Adding strictly correlated electrons to 8 sites of a simple cubic lattice

A finite lattice model has any number of electrons, at most one per site. The sites are A (0,0,0), B (1,0,0), C (0,1,0), D (1,1,0), E (2,1,0), F (3,1,0), G (1,0,1), H (2,1,1). The softened Coulomb pair energy 200/√(r² + 2) is rounded to w = 115, 100, 89, 82, 76, 71, 60, 58 at squared distances r² = 1, 2, 3, 4, 5, 6, 9, 10. For 0 ≤ x ≤ 0.9 the mean occupations are ρ = A 0.5, B 0.4, C 0.7, D 0.6, E 0.5, F 0.1 + x, G x, H 0.4. A plan is a mixture of configurations (lists of occupied sites) with these means, and V(x) is the least mean repulsion of any plan.

The pair energies are
    B   C   D   E   F   G   H
A 115 115 100  76  58 100  71
B     100 115 100  76 115  89
C         115  82  60  89  76
D             115  82 100 100
E                 115  89 115
F                      71 100
G                         100

Lower bounds. For a potential u on the sites, let c be the least of repulsion minus summed u over the 256 configurations. Averaging over a plan gives V(x) ≥ c + Σ u_i ρ_i(x), a line of slope u_F + u_G. Each u below is optimal at the stated x, and a configuration that attains c is in brackets.
1. At x = 0, u = (286, 304, 306, 333, 291, 224, 273, 271) has c = 530 − 1149 = −619 (ACDF) and Σuρ = 954.9 + 497x, so V ≥ 335.9 + 497x.
2. At x = 0.9, u = (364, 406, 375, 426, 400, 327, 386, 376) has c = 855 − 1852 = −997 (ACEFG) and Σuρ = 1245.6 + 713x, so V ≥ 248.6 + 713x.
3. Lines 1 and 2 cross at x ≈ 0.40, where u = (363, 390, 369, 411, 386, 317, 359, 356) has c = 877 − 1816 = −939 (ACDFH) and Σuρ = 1209.5 + 676x, so V ≥ 270.5 + 676x.
4. Lines 1 and 3 cross at x ≈ 0.37, where u = (293, 320, 299, 335, 302, 233, 289, 280) has c = 535 − 1174 = −639 (ACEH) and Σuρ = 971.1 + 522x, so V ≥ 332.1 + 522x.
5. Lines 2 and 3 cross at x ≈ 0.59, where u = (363, 398, 369, 419, 394, 325, 367, 364) has c = 906 − 1869 = −963 (ABDFH) and Σuρ = 1225.5 + 692x, so V ≥ 262.5 + 692x.
6. Lines 1 and 4 cross at x ≈ 0.15, where u = (300, 318, 306, 333, 291, 224, 287, 271) has c = 530 − 1163 = −633 (ACDF) and Σuρ = 967.5 + 511x, so V ≥ 334.5 + 511x.
7. Lines 2 and 5 cross at x ≈ 0.66, where u = (363, 405, 370, 421, 396, 326, 381, 372) has c = 906 − 1887 = −981 (ABDFH) and Σuρ = 1234.5 + 707x, so V ≥ 253.5 + 707x.
8. Lines 4 and 6 cross at x ≈ 0.22, where u = (291, 318, 297, 333, 300, 233, 287, 280) has c = 535 − 1168 = −633 (ACEH) and Σuρ = 965.7 + 520x, so V ≥ 332.7 + 520x.
9. Lines 2 and 7 cross at x ≈ 0.82, where u = (364, 406, 374, 425, 399, 326, 385, 375) has c = 855 − 1848 = −993 (ACEFG) and Σuρ = 1243.3 + 711x, so V ≥ 250.3 + 711x.

Upper bounds. At both ends, and wherever the highest line changes, a plan attains it:
x = 0: 0.4 BCE + 0.2 ADH + 0.1 ACDF + 0.1 ACDH + 0.1 ADE + 0.1 CDH costs 0.4·282 + 0.2·271 + 0.1·530 + 0.1·577 + 0.1·291 + 0.1·291 = 335.9.
Lines 1 and 6, x = 1.4/14 = 0.1: 0.3 BCE + 0.2 ADH + 0.1 ACDF + 0.1 ACEH + 0.1 ADE + 0.1 BCDH + 0.1 CDFG costs 0.3·282 + 0.2·271 + 0.1·530 + 0.1·535 + 0.1·291 + 0.1·595 + 0.1·517 = 385.6.
Lines 6 and 8, x = 1.8/9 = 0.2: 0.2 ACEH + 0.2 BCE + 0.1 ADE + 0.1 ADFG + 0.1 ADH + 0.1 BCDF + 0.1 BCDH + 0.1 CDFG costs 0.2·535 + 0.2·282 + 0.1·291 + 0.1·511 + 0.1·271 + 0.1·548 + 0.1·595 + 0.1·517 = 436.7.
Lines 8 and 4, x = 0.6/2 = 0.3: 0.2 ACEH + 0.2 ADFG + 0.1 ADE + 0.1 BCDF + 0.1 BCDH + 0.1 BCE + 0.1 BCEH + 0.1 CDFG costs 0.2·535 + 0.2·511 + 0.1·291 + 0.1·548 + 0.1·595 + 0.1·282 + 0.1·562 + 0.1·517 = 488.7.
Lines 4 and 3, x = 61.6/154 = 0.4: 0.2 ACEH + 0.2 ADFG + 0.2 BCDF + 0.2 BCEH + 0.1 ADEG + 0.1 CDFG costs 0.2·535 + 0.2·511 + 0.2·548 + 0.2·562 + 0.1·580 + 0.1·517 = 540.9.
Lines 3 and 5, x = 8/16 = 0.5: 0.3 BCEH + 0.2 ADFG + 0.1 ACDFH + 0.1 ACEFG + 0.1 ADEG + 0.1 BCDF + 0.1 CDFG costs 0.3·562 + 0.2·511 + 0.1·877 + 0.1·855 + 0.1·580 + 0.1·548 + 0.1·517 = 608.5.
Lines 5 and 7, x = 9/15 = 0.6: 0.3 CDFG + 0.2 ABDFH + 0.2 ACEFG + 0.2 BCEH + 0.1 ADEG costs 0.3·517 + 0.2·906 + 0.2·855 + 0.2·562 + 0.1·580 = 677.7.
Lines 7 and 9, x = 3.2/4 = 0.8: 0.2 ACEFG + 0.2 ADFGH + 0.2 BCDFH + 0.2 BCEFG + 0.1 ADEG + 0.1 CDFG costs 0.2·855 + 0.2·882 + 0.2·913 + 0.2·897 + 0.1·580 + 0.1·517 = 819.1.
Lines 9 and 2, x = 1.7/2 = 0.85: 0.25 ADFGH + 0.2 ACEFG + 0.2 BCEFG + 0.15 BCDFH + 0.05 ADEFG + 0.05 BCDFG + 0.05 CDEG + 0.05 CDFG costs 0.25·882 + 0.2·855 + 0.2·897 + 0.15·913 + 0.05·906 + 0.05·923 + 0.05·590 + 0.05·517 = 854.65.
x = 0.9: 0.2 ACEFG + 0.2 ADFGH + 0.2 BCEFG + 0.1 ADEFG + 0.1 BCDFG + 0.1 BCDFH + 0.1 CDFGH costs 0.2·855 + 0.2·882 + 0.2·897 + 0.1·906 + 0.1·923 + 0.1·913 + 0.1·893 = 890.3.
Mixing neighbouring plans attains it in between, so V is exact throughout. Its greatest sag below its end-to-end chord is 41.4, and relative to that the largest gap was 17% with 2 lines, 13% with 3, 3.6% with 4, 2.2% with 5 or 6, 0.40% with 7 and 0.16% with 8.

At a kink two potentials are optimal, so their difference stops a combination of counts n from fluctuating:
x | slope | in every optimal plan
0.1 | 497 → 511 | n(ABG) = 1
0.2 | 511 → 520 | n(EFH) − n(AC) = 0
0.3 | 520 → 522 | n(ABCDEG) = 3
0.4 | 522 → 676 | 42n(EF) + 38n(DH) + 35n(ABCG) = 150, and also n(EF) = 1
0.5 | 676 → 692 | n(BDEFGH) = 3
0.6 | 692 → 707 | 14n(G) + 8n(H) + 7n(B) + 2n(DE) + n(CF) = 18, and also n(BG) = 1
0.8 | 707 → 711 | 4n(CDG) + 3n(EH) + n(AB) = 12, and also n(ABCDG) = 3
0.85 | 711 → 713 | n(CDEFGH) = 4
For any bias b between 522 and 676, V(x) − bx is least at x = 0.4. Of the slope's overall rise of 216, the kink where the total number is sharp carries 154 at x = 0.4 (four electrons).